Conditions for an energy difference from 2-RDM bounds: 8 electrons in 6 orbitals of cyanic acid with its C–N bond stretched to 2.30 Å

Cyanic acid (CHNO, SMILES OC#N), with its C–N bond stretched from 1.14 to 2.30 Å. It lies in the xy plane. We keep 8 electrons in 6 localized RHF/def2-SVP orbitals, and freeze the other 14. Filled in the mean field: 1 = s(N), 2 = s(C), 3 = pz(N), 4 = π(C–N). Empty: 5 = π*(C–N), 6 = p(N).

H = Σ h_pq E_pq + ½ Σ (pq|rs)(E_pq E_rs − δ_qr E_ps), where E_pq = a_p†a_q + b_p†b_q, and a and b annihilate up and down electrons. Our bounds are for this finite model, defined by these rounded integrals, with h_pq = h_qp, (pq|rs) = (qp|rs) = (rs|pq) and all others zero. Repulsion integrals under 3 were replaced by their mean field. All energies are in millihartree.
h11 = −4091, h22 = −3006, h33 = −3578, h44 = −3115, h55 = −2863, h66 = −3720, h12 = −74, h14 = −12, h15 = 5, h16 = 139, h24 = −9, h25 = −24, h26 = 158, h45 = 536, h56 = 4
(11|11) = 677, (11|22) = 268, (11|33) = 644, (11|44) = 474, (11|55) = 384, (11|66) = 674, (22|22) = 626, (22|33) = 266, (22|44) = 358, (22|55) = 451, (22|66) = 298, (33|33) = 660, (33|44) = 444, (33|55) = 364, (33|66) = 623, (44|44) = 419, (44|55) = 399, (44|66) = 468, (55|55) = 449, (55|66) = 390, (66|66) = 728
(12|12) = 4, (13|13) = 132, (14|14) = 79, (15|15) = 50, (16|16) = 135, (23|23) = 3, (24|24) = 38, (25|25) = 62, (26|26) = 23, (34|34) = 20, (35|35) = 13, (36|36) = 35, (45|45) = 176, (46|46) = 22, (56|56) = 16
(11|12) = 4, (11|16) = 3, (11|25) = 4, (11|26) = −59, (11|45) = −202, (22|16) = −50, (22|26) = 62, (22|45) = 131, (33|12) = 4, (33|16) = −7, (33|25) = 4, (33|26) = −52, (33|45) = −178, (44|14) = 3, (44|15) = −3, (44|16) = −20, (44|25) = 4, (44|26) = −12, (44|45) = −70, (55|12) = −3, (55|16) = −23, (55|24) = 3, (55|25) = 4, (55|26) = 20, (55|45) = 30, (66|12) = 6, (66|16) = −11, (66|25) = 4, (66|26) = −61, (66|45) = −182
(12|16) = −20, (12|26) = −3, (12|45) = −4, (13|36) = −4, (14|15) = −63, (14|24) = 5, (14|25) = 4, (14|46) = −4, (15|24) = −6, (15|25) = −7, (16|45) = −14, (23|36) = −5, (24|25) = 47, (24|56) = 12, (25|46) = 8, (25|56) = 11, (26|45) = 52, (34|35) = −15, (46|56) = −15

Let Δ be the energy of the lowest doublet with 7 electrons less that of the lowest singlet with 8, which is an ionization energy within these orbitals. The difference of two lower bounds only estimates Δ. A rigorous window takes each lower bound against the other state's upper bound, so its width is the sum of the two gaps. Which conditions narrow it? The variational 2-RDM (two-electron reduced density matrix) lower bound, or bootstrap, is a semidefinite program. Its unknowns are the one- and two-body moments (expectation values), and it minimizes ⟨H⟩ under conditions that the true state meets. The moments that it finds, the minimizer, need not be those of any state. They can be taken real, and averaged over spin rotations and the changes of orbitals' signs that leave H unchanged. For an open shell, averaging over rotations makes the program smaller but the bound weaker. We start with the sum rules ⟨N⟩ = 8, ⟨E_pq N⟩ = 8⟨E_pq⟩ and ⟨S²⟩ = 0 for the singlet, or ⟨N⟩ = 7, ⟨E_pq N⟩ = 7⟨E_pq⟩ and ⟨S²⟩ = ¾ for the doublet, and with ⟨O†O⟩ ≥ 0 for every O that removes two electrons (the P condition), adds two (Q) or moves one (G). At each step we try further conditions, going on to larger ones, up to a limit, if none gains much. We shortlist them by their results, and from that list keep for both states the cheapest that narrows the window at least nine tenths as much as the best. Where a cost differs between the states we give the larger.

For orbital 1, say, α1 = a1†a1, β1 = b1†b1, α1′ = 1 − α1, n1 = E11, m1 = 2 − n1, S1 is its spin, and z1 and s1 project on zero and single occupation. Numbers are computed in floating point unless they are called proved. Proved bounds are rounded outwards. Unproved energies and gains can be off by 1 in their last digit, as we round them so that they add up. Working uses the printed numbers, an expectation value given without working uses the unrounded moments, and a 0 may be a small number rounded.

The upper bounds come from trial states. Their main configurations are given as the number of electrons in each orbital, with their weights rounded down.
With 8 electrons, the lowest singlet eigenvector is at −16067.733, with 222200 68.2%, 222020 20.4%, 222110 3.9%, 220202 2.7%, 212111 1.4%, 220022 0.87%.
With 7 electrons, the lowest doublet eigenvector is at −15749.059, with 221200 62.9%, 221110 11.6%, 211201 6.6%, 211111 6.3%, 211021 3.6%, 221002 3.5%.
They put Δ at 318.674.

Step 1. P, Q and G leave gaps of 7.952 and 49.000. So the difference of the two lower bounds has an error of −41.048, and the window on Δ has width 56.952.

We look at the singlet. We show a few of the moments, rounded, in units of 10⁻⁴. We mostly pick ones that differ a lot from the trial state's, or that a test below depends on.
moment | meaning | trial state | minimizer
m2 | holes in s(C) | 258 | 580
m2n5 | holes in s(C) times electrons in π*(C–N) | 193 | 517
m3m4 | holes in pz(N) times holes in π(C–N) | 380 | 36
S2·S6 | spin correlation of s(C) and p(N) | −130 | −312
E54 | an electron from π(C–N) to π*(C–N) | 1223 | 1105
E54n5 | an electron from π(C–N) to π*(C–N), times electrons in π*(C–N) | −1359 | −1582
E62E54 | electrons from s(C) to p(N) and from π(C–N) to π*(C–N) | −1614 | −3041
Against the trial state, the minimizer changes the terms of H that move no electrons by +16.48. Among the others, it saves most on moving an electron from π(C–N) to π*(C–N) (−21.17), then two electrons from s(C) and π(C–N) to π*(C–N) and p(N) (−14.17).

To find the numbered tests, we scan thousands of simple inequalities at the minimizer, and pick a few that it breaks, favouring short ones with a large estimated gain. For contrast, we sometimes add one that it meets.

Erdahl's T1 condition is ⟨O†O + OO†⟩ ≥ 0 for any sum O of products of three annihilators. The three-body terms cancel.
(1) This tests the amplitude for moving a pair from π(C–N) to π*(C–N) with the T1 operators u = a2a4b5, v = a2a5b5 and w = a2a4b4, writing (u,v) for ⟨u†v + vu†⟩.
(u,u) = ⟨α2α4β5 + α2′α4′β5′⟩ = ⟨β5 + α2′α4′ − α2′β5 − α4′β5⟩ = 2416 + 46 − 160 − 1990 = 312
(v,v) = ⟨α2α5β5 + α2′α5′β5′⟩ = ⟨α2′ − α2′α5 − α2′β5 + α5β5⟩ = 290 − 99 − 160 + 2002 = 2033
(w,w) = ⟨α2α4β4 + α2′α4′β4′⟩ = ⟨1 − α2′ − α4′ − β4′ + α2′α4′ + α2′β4′ + α4′β4′⟩ = 10000 − 290 − 2385 − 2385 + 46 + 158 + 1970 = 7114
(u,v) = ⟨−a5†a4α2′ + a5†a4β5⟩ = −73 + (−791) = −864
(u,w) = ⟨b5†b4 − b5†b4α2′ − b5†b4α4′⟩ = 552 − 105 − (−743) = 1190
(v,w) = ⟨a5†b5†b4a4⟩ = −3651
For O = 3u + 3v + w, (O,O) = 9(312) + 9(2033) + 7114 + 18(−864) + 6(1190) + 6(−3651) = −2099, which is impossible. The trial state gives 505.

We look at the doublet. The unit is now 10⁻³.
moment | meaning | trial state | minimizer
m4 | holes in π(C–N) | 366 | 713
S1·S3 | spin correlation of s(N) and pz(N) | 0 | 7
S2·S3 | spin correlation of s(C) and pz(N) | −52 | −101
S3·S5 | spin correlation of pz(N) and π*(C–N) | 2 | −102
E54² | a pair from π(C–N) to π*(C–N) | −209 | −444
Against the trial state, the minimizer changes the terms of H that move no electrons by −20.15. Among the others, it saves most on moving a pair from π(C–N) to π*(C–N) (−41.26).

(2) W = S1·S6 − 3 S1·S3 vanishes unless s(N) has an unpaired electron. If only orbital 6 has one too, W ≥ −¾, and if only 3 has, W ≥ −¾. If both have, W is −½ in the quartet and ½ ± ½√13 in the doublets. So, rounding down, W ≥ −(11/8) s1.
⟨(11/8) s1 + S1·S6 − 3 S1·S3⟩ = (11/8)(3) + 0 − 3(7) ≈ −16.9, which is impossible. The trial state gives 3.8. Mixing in 16.9/20.7 ≈ 82% of the trial state would repair it, so alone it can close at most that much of the gap.

(3) The spin of s(C) can't pair fully with pz(N), π(C–N) and p(N) at once. They have spin j ≤ 3/2, and its product with a spin ½ is at least −(j + 1)/2. So S2·(S3 + S4 + S6) ≥ −(5/4) s2.
⟨(5/4) s2 + S2·S3 + S2·S4 + S2·S6⟩ = (5/4)(166) + (−101) + (−60) + (−122) = −75.5, which is impossible. The trial state gives 38. So alone it can close at most 75.5/113.5 ≈ 67% of the gap.

T2 is like T1, but for products of a creator followed by two annihilators. T2′ extends T2 by letting each of its two squares add its own single annihilators, on any of the same orbitals, to O. Braces limit O to some orbitals. Three sets in braces give the orbitals for each of O's three factors. Doublet or quartet limits O to that spin. We can ask that a few orbitals have a positive reduced density matrix, with only the electron numbers and spins that the other orbitals can complete. Its higher moments are new unknowns, shared with any other condition on those orbitals.
A condition's cost is its number of Lagrange multipliers: one for an equation or inequality, and r(r + 1)/2 for each spin block with r rows, which makes 2034 for P, Q and G. Its gain is the rise in the bound when we add it and solve again.
To search for good orbitals for a type of condition, we estimate the gains of many choices for one state, solve with up to three of the most promising, and list the best for that state. Other candidates may just take the orbitals of a numbered test. In all we solve with 25 conditions, and list 13.
condition | cost | singlet's gain | doublet's gain | error | width
(3) alone | 1 | 0.000 | 1.756 | −39.292 | 55.196
(2) alone | 1 | 0.000 | 0.779 | −40.269 | 56.173
T2 on {1,3} | 39 | 0.000 | 0.854 | −40.194 | 56.098
quartet T2 on {4,5,6}†{2,5}{4,5} | 45 | 0.638 | 0.629 | −41.057 | 55.685
quartet T2 on {3,4,5} | 45 | 0.084 | 1.371 | −39.761 | 55.497
T2 on {3}†{2,6}{4,5} | 46 | 0.002 | 2.852 | −38.198 | 54.098
density matrix of {2,4,5} | 104 | 3.395 | 17.795 | −26.648 | 35.762
(1) for every choice of orbitals | 120 | 1.268 | 3.149 | −39.167 | 52.535
(2) for every choice of orbitals | 120 | 0.114 | 0.842 | −40.320 | 55.996
T1 on {2,4,5,6} | 220 | 2.085 | 19.466 | −23.667 | 35.401
T2′ on {3}†{2,6}{2,4,5} | 246 | 0.003 | 2.887 | −38.164 | 54.062
quartet T2 on {3,4,5,6} | 300 | 0.659 | 4.456 | −37.251 | 51.837
T2′ on {3,4,5} | 606 | 0.084 | 1.554 | −39.578 | 55.314
We keep the density matrix of {2,4,5}, and the gaps become 4.557 and 31.205.

Step 2. The doublet has the larger gap.
moment | meaning | trial state | minimizer
m4 | holes in π(C–N) | 366 | 612
n6 | electrons in p(N) | 287 | 572
m2n6 | holes in s(C) times electrons in p(N) | 181 | 313
S2·S6 | spin correlation of s(C) and p(N) | −88 | −170
E54² | a pair from π(C–N) to π*(C–N) | −209 | −326

The negative eigenvalues of the whole T1 matrix, over spin orbitals, add up to −840 in those units, with most weight on products of the orbitals 256 (24%), 235 (15%), 334 (10%) and 346 (7%). Those of T2 add up to −3058, led by 5†35 (8%), 3†25 (7%), 2†26 (6%) and 5†45 (6%).

(4) W = 2 S2·S6 + S2·S3 vanishes unless s(C) has an unpaired electron. If only orbital 6 has one too, W ≥ −3/2, and if only 3 has, W ≥ −¾. If both have, W is ¾ in the quartet and −¾ ± ½√3 in the doublets. So, rounding down, W ≥ −(13/8) s2.
⟨(13/8) s2 + 2 S2·S6 + S2·S3⟩ = (13/8)(220) + 2(−170) + (−139) = −121.5, which is impossible. The trial state gives 45.

(5) X = α5 + α6 − α2′ takes integer values, so X(X − 1) ≥ 0.
⟨½X(X − 1)⟩ = ⟨α2′ − α2′α5 − α2′α6 + α5α6⟩ = 136 − 77 − 135 + 41 = −35, which is impossible. The trial state gives 5.8.

We solve with 13 conditions, and list 7.
condition | cost | singlet's gain | doublet's gain | error | width
(5) for every choice of orbitals | 20 | 0.000 | 0.613 | −26.035 | 35.149
density matrix of {2,5,6} | 104 | 0.609 | 1.284 | −25.973 | 33.869
(4) for every choice of orbitals | 120 | 0.012 | 2.357 | −24.303 | 33.393
quartet T2 on {2,3,5}†{2,5,6}{4,5,6} | 171 | 0.054 | 4.928 | −21.774 | 30.780
density matrices of {2,3,6} and {3,4,5} | 208 | 0.154 | 9.062 | −17.740 | 26.546
T2 on {2,3,5}†{2}{4,5,6} | 216 | 0.000 | 2.880 | −23.768 | 32.882
T2 on {3,4,5} | 423 | 0.043 | 1.921 | −24.770 | 33.798
We keep the density matrices of {2,3,6} and {3,4,5}, and the gaps become 4.403 and 22.143.

Step 3. The doublet has the larger gap.
moment | meaning | trial state | minimizer
m4 | holes in π(C–N) | 366 | 588
n6 | electrons in p(N) | 287 | 565
m2n6 | holes in s(C) times electrons in p(N) | 181 | 351
S1·S3 | spin correlation of s(N) and pz(N) | 0 | 7
E54² | a pair from π(C–N) to π*(C–N) | −209 | −369

(6) The spin of pz(N) can couple to s(N) only while that holds one electron, and S1·S3 is −¾ in a singlet and ¼ in a triplet. So S1·S3 ≤ ¼ s1.
⟨¼ s1 − S1·S3⟩ = ¼(7) − 7 = −5.25, which is impossible. The trial state gives 0.8.

(7) This tests the amplitude for moving an electron from π(C–N) to π*(C–N) with the T1 operators u = a2a5a6 and v = a2a4a6.
(u,u) = ⟨α2α5α6 + α2′α5′α6′⟩ = ⟨α2′ − α2′α5 − α2′α6 + α5α6⟩ = 157 − 79 − 141 + 54 = −9, which is already impossible
(v,v) = ⟨α2α4α6 + α2′α4′α6′⟩ = ⟨α6 + α2′α4′ − α2′α6 − α4′α6⟩ = 283 + 36 − 141 − 148 = 30
(u,v) = ⟨−a5†a4α2′ + a5†a4α6⟩ = −(−25) + (−64) = −39
For O = 3u + 2v, (O,O) = 9(−9) + 4(30) + 12(−39) = −429, which is impossible. The trial state gives 78. So alone it can close at most 429/507 ≈ 85% of the gap.

(8) Let T = S1 + S5 + S6, the spin of s(N), π*(C–N) and p(N), and X = s6 − s1 − s5. If just 6 is singly occupied, X = 1 and a spin is left over, so T² ≥ ¾. Otherwise X ≤ 0. So T² ≥ ¾X.
⟨T² − ¾X⟩ = ⟨(3/2) s1 + (3/2) s5 + 2 S1·S5 + 2 S1·S6 + 2 S5·S6⟩ = (3/2)(7) + (3/2)(172) + 2(−1) + 2(−1) + 2(−94) = 76.5, so it holds. The trial state gives 211.

We solve with 21 conditions, and list 10. From a long list like this one we also drop some at random, but never the best of all for that state.
condition | cost | singlet's gain | doublet's gain | error | width
(7) alone | 1 | 0.000 | 2.144 | −15.596 | 24.402
(6) alone | 1 | 0.007 | 0.729 | −17.018 | 25.810
(8) alone | 1 | 0.000 | 0.000 | −17.740 | 26.546
T1 on {2}{6}{4,5} | 13 | 0.000 | 2.184 | −15.556 | 24.362
density matrix of {1,3} | 15 | 0.007 | 0.729 | −17.018 | 25.810
density matrix of {1,2,3} | 104 | 0.243 | 0.891 | −17.092 | 25.412
density matrix of {2,4,5,6} | 846 | 2.663 | 11.178 | −9.225 | 12.705
T1 on {1,2,4,5,6} | 875 | 0.311 | 5.711 | −12.340 | 20.524
T2 on {2,4,5}†{2,4,6}{2,5,6} | 1074 | 0.281 | 3.075 | −14.946 | 23.190
T2′ on {2,4,5}†{2,6}{1,4,5,6} | 1771 | 1.024 | 4.167 | −14.597 | 21.355
We keep the density matrix of {2,4,5,6}, and the gaps become 1.740 and 10.965.

Step 4. The doublet has the larger gap. The unit is now 10⁻⁴.
moment | meaning | trial state | minimizer
n6 | electrons in p(N) | 2865 | 4339
z1 | s(N) empty | 77 | 108
S1·S3 | spin correlation of s(N) and pz(N) | 2 | 67
S2·S3 | spin correlation of s(C) and pz(N) | −524 | −1376
E54² | a pair from π(C–N) to π*(C–N) | −2092 | −3331

(9) This tests the spins and occupations of s(N) and pz(N) with the T2′ operators u = b1†a1b3 and v = α1′a3.
(u,u) = ⟨α1β1′β3 + α1′β1β3′⟩ = ⟨α1′ − α1′β1′ − α1′β3 + β1′β3⟩ = 141 − 108 − 92 + 47 = −12, which is already impossible
(v,v) = ⟨α1′α3 + α1′α3′⟩ = ⟨α1′⟩ = 141
(u,v) = ⟨−a1†b3†b1a3⟩ = 45
For O = 3u − v, (O,O) = 9(−12) + 141 − 6(45) = −237, which is impossible. The trial state gives 264. So alone it can close at most 237/501 ≈ 47% of the gap.

(10) W = S1·S4 − 3 S1·S3 vanishes unless s(N) has an unpaired electron. If only orbital 4 has one too, W ≥ −¾, and if only 3 has, W ≥ −¾. If both have, W is −½ in the quartet and ½ ± ½√13 in the doublets. So, rounding down, W ≥ −(11/8) s1.
⟨(11/8) s1 + S1·S4 − 3 S1·S3⟩ = (11/8)(65) + (−9) − 3(67) ≈ −121, which is impossible. The trial state gives 44. So alone it can close at most 121/165 ≈ 73% of the gap.

We solve with 17 conditions, and list 10.
condition | cost | singlet's gain | doublet's gain | error | width
(10) alone | 1 | 0.000 | 0.327 | −8.898 | 12.378
(9) alone | 1 | 0.000 | 0.178 | −9.047 | 12.527
density matrix of {1,3} | 15 | 0.001 | 0.582 | −8.644 | 12.122
density matrix of {1,3,4} | 104 | 0.065 | 0.601 | −8.689 | 12.039
density matrix of {1,2,3} | 104 | 0.080 | 0.726 | −8.579 | 11.899
quartet T2 on {1,4}†{1,3,4,5,6}{2,3,4,5,6} | 465 | 0.478 | 0.518 | −9.185 | 11.709
density matrix of {1,2,3,6} | 846 | 0.303 | 1.689 | −7.839 | 10.713
T2′ on {1,2,4,6}†{3}{1,2,4,6} | 1039 | 0.025 | 1.857 | −7.393 | 10.823
T2′ on {1,2,4,5}†{3}{1,2,4,5,6} | 1588 | 0.022 | 1.000 | −8.247 | 11.683
density matrices of {1,2,3,4} and {1,2,3,6} | 1692 | 0.428 | 1.953 | −7.700 | 10.324
We keep the density matrices of {1,2,3,4} and {1,2,3,6}, and the gaps become 1.312 and 9.012.

Step 5. The doublet has the larger gap.
moment | meaning | trial state | minimizer
n6 | electrons in p(N) | 2865 | 4485
S2·S3 | spin correlation of s(C) and pz(N) | −524 | −1364
S3·S6 | spin correlation of pz(N) and p(N) | 417 | 966
E62 | an electron from s(C) to p(N) | −2371 | −2860
E54² | a pair from π(C–N) to π*(C–N) | −2092 | −3463

We solve with 7 conditions, and list 4.
condition | cost | singlet's gain | doublet's gain | error | width
density matrices of {1,2,5}, {1,3,5}, {1,4,5} and {3,5,6} | 416 | 0.534 | 0.283 | −7.951 | 9.507
density matrix of {3,4,5,6} | 846 | 0.461 | 5.893 | −2.268 | 3.970
quartet T2 on {2,3,4,5,6} | 1275 | 0.469 | 2.030 | −6.139 | 7.825
T2 on {1,2,3,4,6} | 9150 | 0.013 | 0.867 | −6.846 | 9.444
We keep the density matrix of {3,4,5,6}, and the gaps become 0.851 and 3.119.

For comparison, P, Q and G would leave 5.021 and 22.573 with all of T1 at a cost of 2695, or 0.938 and 15.981 with all of T2′ at a cost of 30201.

For the member of the multiplet with Sz = S, which S₊ annihilates, instead of the average over rotations, P, Q and G alone would cost 5772 and leave an energy gap of 26.303 for the doublet.

For the conditions that we kept, the Lagrange multipliers write H as a constant plus terms with nonnegative expectation values (a sum-of-squares certificate, too long to print). Rounding them and the trial states, checking in exact arithmetic and rounding the result outwards proves −16068.585 ≤ E(singlet) ≤ −16067.733 and −15752.179 ≤ E(doublet) ≤ −15749.058.
So 315.554 ≤ Δ ≤ 319.527.